A Delsarte–Yudin test of the axes through a Reed–Solomon code of length 8 and dimension 2 over GF(11) as a ground state of 1/r² on ℝP⁷⁹

N = 121 undirected axes in ℝ⁸⁰ act as classical particles. Two at an angle θ have the distance r = sin θ. The energy E sums 1/r² over all 7260 pairs, and E₀ is its minimum. The candidate is the axes through the values of all polynomials of degree below 2 over GF(11) at 8 fixed points, with each symbol replaced by a vertex of a regular simplex in ℝ¹⁰ centred at 0 and the whole vector normalized.

Bounds are rounded outwards (lower ones down, upper ones up). Unlike other decimals, differences from a bound (also as percentages) use its printed value.

Words that differ in w places have the inner product 1 − (11/80)w. Any 2 symbols determine a word, so inclusion–exclusion counts its partners as 80 at w = 7, 40 at w = 8. For axes these inner products are squared.

With t = cos²θ, a pair has f(t) = 1/(1 − t). The zonal polynomials of ℝP⁷⁹ are P₁ = (80t − 1)/79, P₂ = (2296t² − 164t + 1)/2133, P₃ = (211904t³ − 36120t² + 1260t − 5)/177039, … Decimals are calculated from unrounded values, and then rounded.
t | partners n | f | P₁ | P₂ | P₃
9/6400 | 80 | 6400/6391 | −71/6320 | 0.00036283 | −1.8634×10⁻⁵
1/100 | 40 | 100/99 | −1/395 | −19/98750 | 2.3723×10⁻⁵
So E/N = ½ Σ n f = 3466000/57519. The candidate's structure factors S_k = 1 + Σ n P_k are S₁ = 0, S₂ = 1.0213, S₃ = 0.99946, so it's a 1-design. Any configuration's S_k are sums of squares, and for h = Σ c_k P_k,
2E/N = 121c₀ − h(1) + Σ n (f − h) + Σ_(k≥1) c_k S_k.
A bound needs h ≤ f and c₁, c₂, … ≥ 0.

Interpolating f at its own 9/6400, 9/6400, 1/100, 1/100 gives Newton coefficients 6400/6391, 1.0028184, 1.0129479, 1.0231797, and h = 1.0129851 + 1.0643186 P₁ + 1.0908809 P₂ + 0.85483386 P₃. It proves E₀/N ≥ 59.2740, and misses the candidate by (c₂S₂ + c₃S₃)/2 ≈ 0.984.

With S₁ = 0 the 120 partners have the mean t = 41/9600, so Jensen's inequality suggests a tangent nearby. At t = 1/200, f = 200/199 and f′ = 40000/39601, so the tangent is h = 40100/39601 + (39500/39601) P₁. The slack f − h = (40000/39601)(t − 1/200)²/(1 − t) is nonnegative on [0, 1). Hence E₀/N ≥ (121c₀ − h(1))/2 = (121 × 40100/39601 − 400/199)/2, and
60.25731 ≤ E₀/N ≤ 60.25835.

These bounds differ by 0.00104, which is 0.20% of the 0.521 saved over random positions. Of the slack, 50.6% comes from t = 9/6400 and 49.4% from t = 1/100.